Sharing out the kinetic energy in H₆⁵⁺ as a trigonal antiprism

Nuclei 1–3 (charge 1) are at height z = 1, 1.5 from the z axis, at azimuths 0°, 120° and 240°; nuclei 4–6 (charge 1) are at height z = −1, 1.5 from the z axis, at azimuths 60°, 180° and 300°. They are held fixed. An electron in ℝ³, at distances r₁, …, r₆ from them, has H = −½Δ − 1/r₁ − … − 1/r₆ in atomic units. How well do fragments of fewer than 6 nuclei bound its ground energy E from below?

Bounds are rounded outwards (lower ones down, upper ones up). Gaps, and the percentages of them closed, come from the printed bounds.

The point group D₃d makes all 6 sites equivalent. The distances are
site | to 1 | to 2 | to 3 | to 4 | to 5 | to 6
1 | 0 | 2.60 | 2.60 | 2.5 | 3.61 | 2.5

If H is an average of Hamiltonians with charges on fewer sites, E is at least the average of their ground energies, since H's ground state is a trial state for each of these fragments. If each fragment's weight is shared among its images under D₃d, it's enough to match the total charge 6 on {1–6}. Single atoms do best with charge 6 each, which gives E ≥ −18. For more sites, a search with linear programs picks weights, and charges in steps of 0.5. Pairs are certified in spheroidal coordinates, larger fragments by Birman–Schwinger.

With nearest-neighbour pairs:
−½Δ − 3/r₁ − 3/r₄ (sites 2.5 apart) ≥ −5.735, weight 1
Its images average to H, so E ≥ −5.735.

With all pairs:
−½Δ − 3/r₁ − 3/r₅ (sites 3.61 apart) ≥ −5.336, weight 1
Its images average to H, so E ≥ −5.336.

With triples:
−½Δ − 2/r₁ − 2/r₂ − 2/r₅ (sites 2.60, 3.61, 2.5 apart) ≥ −3.656, weight 1
Its images average to H, so E ≥ −3.656.

With quadruples:
−½Δ − 1.5/r₁ − 1.5/r₂ − 1.5/r₅ − 1.5/r₆ (sites 2.60, 3.61, 2.5, 2.5, 3.61, 2.60 apart) ≥ −3.002, weight 1
Its images average to H, so E ≥ −3.002.

With quintuples:
−½Δ − 1/r₁ − 1/r₂ − 1/r₃ − 1/r₄ − 1/r₅ (sites 2.5 or more apart) ≥ −2.332, weight 1/2
−½Δ − 1.5/r₁ − 1/r₂ − 1.5/r₃ − 1.5/r₄ − 1.5/r₅ ≥ −3.486, weight 1/2
The charges add up: (1/2)(5) + (1/2)(7) = 6 on {1–6}. So E ≥ −(1/2)(2.332) − (1/2)(3.486) ≥ −2.909.

All 6 nuclei together, with 18 Sturmian shells each, give −2.7804 ≤ E ≤ −2.7789 in 2.4 s. Gaps are measured from −2.7789.
fragments | site sets tried | lower | gap/(−E) | previous gap closed | added time
atoms | 1 | −18 | 548% | – | –
nearest-neighbour pairs | 1 | −5.735 | 106% | 81% | 80 ms
all pairs | 3 | −5.336 | 92% | 13% | 0.1 s
triples | 3 | −3.656 | 32% | 66% | 3.8 s
quadruples | 3 | −3.002 | 8.0% | 75% | 4.9 s
quintuples | 1 | −2.909 | 4.7% | 42% | 6.0 s

By weight, the chosen pairs are 3.61 apart, against 2.76 over all 15 pairs. Searching again without one pair and its equivalents takes −5.336 to −5.682 for {1,5}. The pair bound lets each fragment choose its own state, with these uncertified moments:
state | ⟨−½Δ⟩ | ⟨1/r⟩ at 1–6
{1,5}, charges 3, 3 | 4.48 | 1.64
all 6 | 0.49 | 0.544
On average they pay 4.48 of kinetic energy for 9.82 of attraction, where the real state pays 0.49 for 3.3.

The nuclei repel by at least 5.541, so the −5.735 from nearest-neighbour pairs, unlike the atoms' bound, puts this geometry above −0.5, the energy of hydrogen and 5 distant bare nuclei.